Magnetization steps of spins 1 on a ring of 7 with a dangling site on each vertex

All 14 sites have spin s = 1. H = Σ J Sᵢ·Sⱼ over 14 bonds:
J = 1 on 1–2, 1–7, 1–8, 2–3, 2–9, 3–4, 3–10, 4–5, 4–11, 5–6, 5–12, 6–7, 6–13, 7–14
Bound the lowest energy E(S) of each total spin. With M the total Sᶻ, which M are provably the ground state's in H − hM?

Bounds on E(S) are rounded outwards (lower ones down, upper ones up), and the largest ε is rounded up. Gaps, steps and percentages come from the printed numbers.

The polarized state has E(14) = 14×1 = 14. A magnon Σ uᵢS⁻ᵢ lowers this by ε if εuᵢ = Σⱼ J sⱼ(uᵢ − uⱼ). Here Σⱼ J sⱼ is 3 on {1…7} and 1 on {8…14}, which leads to ε(ε − 2)(ε³ − 6ε² + 5ε − 1)²(ε³ − 7ε² + 14ε − 7)² = 0. The largest ε is the top root of ε³ − 6ε² + 5ε − 1, just under 5.049 (2-fold). With each spin split into 2s spins 1/2, magnons are bosons whose hard cores and SᶻSᶻ repulsion (J > 0) only raise the energy, so E(14 − k) ≥ 14 − 5.049k, and ε is the saturation field.

For S = 7, split H − 0.5M into solvable pieces and their symmetry images, whose minima add up to a lower bound. S(A) sums the spins on the sites A, and a ⊗ b → c gives the sizes of two spins and of their sum. M′ is a piece's own M:
  0.5 S₁·S₈ − 0.5M′ is least at 1 ⊗ 1 → 0: 0.5×(−2) − 0.5×0 = −1; likewise S₂·S₉, S₃·S₁₀, S₄·S₁₁, S₅·S₁₂, S₆·S₁₃ and S₇·S₁₄
  0.5 S₁·S(2,7,8) is least at 1 ⊗ 3 → 2: 0.5×(−4) = −2 [7 images]
Bonds in several pieces get their full J: 2×0.5 = 1 on 1–2, 1–8 (and bonds equivalent by symmetry). The pieces' fields total 0.5 on every site. The sum is −7×1 − 7×2 = −21, so at M = S, E(S) ≥ −21 + 0.5S.

A moment bound minimizes ⟨H⟩ requiring only ⟨O†O⟩ ≥ 0 for spin polynomials O of a given degree (at degree 3, scalars and vectors on connected sites), and that S² acts as S(S+1) in the moments used. From degree 2 it also uses two facts about a sector's lowest state: ⟨[H, Sᵢ·Sⱼ×Sₖ]⟩ = 0, and ⟨[O, [H, O]]⟩ ≥ 0 for O = Σ c Sᵢ·Sⱼ. At S = 7 the sizes are 10 (<0.1 s), 344 (0.6 s) and 625 (1 s) moments. Certified bounds on E(S), with the pieces retuned for each S:
S | multiplets | magnons ≥ | pieces ≥ | degree 1 ≥ | degree 2 ≥ | degree 3 ≥ | trial ≤
13 | 13 | 8.951 | 8.000 | −6.634 | 8.568 | 8.919 | 8.952
12 | 91 | 3.902 | 2.000 | −10.276 | 3.682 | 3.982 | 4.236
11 | 441 | −1.147 | −4.000 | −13.445 | −0.668 | −0.346 | 0.039
10 | 1638 | −6.196 | −9.000 | −16.166 | −4.482 | −4.130 | −3.655
9 | 4914 | −11.245 | −13.000 | −18.468 | −7.760 | −7.396 | −6.862
8 | 12,285 | −16.294 | −15.500 | −20.390 | −10.501 | −10.140 | −9.570
7 | 26,091 | −21.343 | −17.500 | −21.974 | −12.721 | −12.362 | −11.885
6 | 47,619 | −26.392 | −18.000 | −23.262 | −14.455 | −14.104 | −13.506
5 | 75,075 | −31.441 | −18.500 | −24.296 | −15.771 | −15.453 | −14.877
4 | 102,102 | −36.490 | −19.000 | −25.109 | −16.749 | −16.478 | −15.952
3 | 118,482 | −41.539 | −19.500 | −25.730 | −17.453 | −17.225 | −16.759
2 | 113,841 | −46.588 | −20.000 | −26.179 | −17.932 | −17.740 | −17.362
1 | 83,097 | −51.637 | −20.500 | −26.470 | −18.217 | −18.054 | −17.801
0 | 30,537 | −56.686 | −21.000 | −26.614 | −18.341 | −18.195 | −18.135

Relative to the spectrum's width, about 14 + 18.135 = 32.135, the worst gaps to the trial energies are 120% for magnons (at S = 0), 19% for pieces (at S = 9), 49% for degree 1 (at S = 13), 3.0% for degree 2 (at S = 6) and 1.9% for degree 3 (at S = 6).

M = S is lowest wherever its trial energy − hS is below the lower bound − hS′ of every other spin S′. That proves these steps below saturation:
  M = 0 between h = 0 and −18.054 + 18.135 = 0.081
  M = 12 between h = 4.236 + 0.346 = 4.582 and 8.951 − 4.236 = 4.715
  M = 13 between h = 8.952 − 3.982 = 4.97 and 14 − 8.952 = 5.048
The widest of these, at 6/7 of the full M, spans 2.6% of the saturation field. The table leaves M = 1, 2, 3, 4, 5, 6, 7, 8, 9, 10 and 11 undecided.